Partition function of an Ising spin glass on a 3×4 cylinder

Spins σ = ±1 on sites a to l have H = −ΣJσσ′ over 21 bonds.
J = 1: ai, bf, bj, cg, ck, ei, fj, gh
J = −1: ab, ae, bc, cd, dh, dl, ef, fg, gk, hl, ij, jk, kl
Bound ln Z at kT = 1.

Bounds are rounded outwards (lower ones down, upper ones up), and the gaps between them come from the printed numbers.

As a trial state, keep only the tree ai, bc, bf, bj, cg, dh, ef, gh, ij, jk, kl. Correlations multiply along it, with t = tanh(1) = 0.7616, so the other bonds' J⟨σσ⟩ are: ab via ij, t³; ae via ijbf, −t⁵; cd via gh, t³; ck via bj, t³; dl via hgcbjk, −t⁷; ei via fbj, t⁴; fg via bc, t³; fj via b, t²; gk via cbj, −t⁴; hl via gcbjk, t⁶. Gibbs–Bogoliubov adds (t² + 4t³ − t⁵ + t⁶ − t⁷)/T to 12 ln 2 + 11 ln cosh(1), so ln Z ≥ 15.226. Retuning the tree's correlations gives 16.293, with bf moving most, to 0.996.

If a random tree contains each bond with probability ρ, then H is the mean of tree models with couplings J/ρ, and convexity bounds ln Z from above. With the two trees
ab, ae, bc, bj, ck, dh, dl, ei, fg, gh, gk
ai, bc, bf, cd, cg, ef, fj, hl, ij, jk, kl
equally likely, ln Z ≤ 12 ln 2 + 10 ln cosh(2) + ln cosh(1) ≤ 22.002. Over all 39,675 spanning trees, ρ is the effective resistance: 152/345 on bf, bj, cg, ck, fj, gk; 182/345 on ae, ai, dh, dl, ei, hl; 13/23 on bc, fg, jk; 67/115 on ab, cd, ef, gh, ij, kl. That gives 21.952.

Any n sites can hold Σρ ≤ n − 1, and within that limit the best ρ evens out |J|/ρ. The densest part is the whole graph, with Σ|J| = 21 for eleven tree bonds. So ln Z ≤ 12 ln 2 + 11 ln cosh(21/11) ≤ 21.933, whatever the signs.

Splitting Z by the relative signs of some spins merges them into one, which feels the sum of their fields. Each line bounds one branch's ln Z with its own best ρ, after any constant ΣJσσ′/T among the merged spins.
c = g: field −b − d − f + h; 1 + 11 ln 2 + 6 ln cosh(11/6) + 4 ln cosh(7/4) ≤ 19.964
c = −g: field −b − d + f − h + 2k; −1 + 11 ln 2 + 10 ln cosh(2) ≤ 19.875
c = g = l: field −b − 2d − f − k; 1 + 10 ln 2 + ln cosh(2) + 7 ln cosh(13/7) + ln cosh(1) ≤ 18.007
c = g = −l: field −b − f + 2h + k; 1 + 10 ln 2 + ln cosh(2) + 7 ln cosh(13/7) + ln cosh(1) ≤ 18.007
c = −g = l: field −b − 2d + f − 2h + k; −1 + 10 ln 2 + 2 ln cosh(5/2) + 7 ln cosh(13/7) ≤ 17.876
c = −g = −l: field −b + f + 3k; −1 + 10 ln 2 + ln cosh(3) + 6 ln cosh(2) + ln cosh(1) ≤ 16.625
c = g = l = j: field −2d − i − 2k; 1 + 9 ln 2 + 2 ln cosh(2) + 4 ln cosh(3/2) + 2 ln cosh(1) ≤ 14.1777
c = g = l = −j: field −2b − 2d − 2f + i; 1 + 9 ln 2 + 2 ln cosh(5/2) + 4 ln cosh(2) + ln cosh(1) ≤ 16.5993
c = g = −l = j: field 2h − i; 1 + 9 ln 2 + ln cosh(2) + 4 ln cosh(3/2) + 2 ln cosh(1) ≤ 12.8527
c = g = −l = −j: field −2b − 2f + 2h + i + 2k; 1 + 9 ln 2 + 2 ln cosh(5/2) + 5 ln cosh(2) + ln cosh(1) ≤ 17.9243
c = −g = l = j: field −2d + 2f − 2h − i; −1 + 9 ln 2 + 2 ln cosh(5/2) + ln cosh(2) + 4 ln cosh(7/4) ≤ 14.5369
c = −g = l = −j: field −2b − 2d − 2h + i + 2k; −1 + 9 ln 2 + 2 ln cosh(5/2) + 2 ln cosh(2) + 4 ln cosh(7/4) ≤ 15.8619
c = −g = −l = j: field 2f − i + 2k; −1 + 9 ln 2 + 2 ln cosh(2) + 4 ln cosh(7/4) + ln cosh(1) ≤ 12.6686
c = −g = −l = −j: field −2b + i + 4k; −1 + 9 ln 2 + ln cosh(4) + ln cosh(2) + 4 ln cosh(7/4) + ln cosh(1) ≤ 14.6508
The table sums Z over these branches and those of further splits, giving each its own retuned tree for the lower bound. The spins are picked greedily for the upper bound, in an untimed search. Gaps are relative to ln Z − 12 ln 2, which by enumeration is 8.136.
spins merged | ln Z ≥ | ln Z ≤ | gap | time
cg | 16.317 | 20.614 | 53% | 0.1 s
cgl | 16.384 | 19.148 | 34% | 0.2 s
cglj | 16.405 | 18.330 | 24% | 0.3 s
cgljd | 16.406 | 18.237 | 23% | 0.6 s
cgljda | 16.448 | 18.208 | 22% | 0.8 s
cgljdae | 16.451 | 16.507 | 0.69% | 1 s
cgljdaeb | 16.454 | 16.455 | 0.012% | 0.2 s

Of four rings of 3 bonds, aei, cgk and dhl are frustrated; of nine rings of 4 bonds, abfe, cdlk, fgkj and ghlk are frustrated. Enumeration gives the levels −15 (×2), −13 (×10), −11 (×32), −9 (×98), … and ln Z = 16.454. Bethe's choice ρ = 1 gives 17.427, which the bounds already show to be too high. At other temperatures, without branching, ln Z is bounded as follows.
T | tree ≥ | exact | reweighted ≤
4 | 8.69 | 8.94 | 9.53
2 | 10.21 | 10.69 | 12.72
1/2 | 30.77 | 30.79 | 42.70
1/4 | 60.69 | 60.69 | 84.70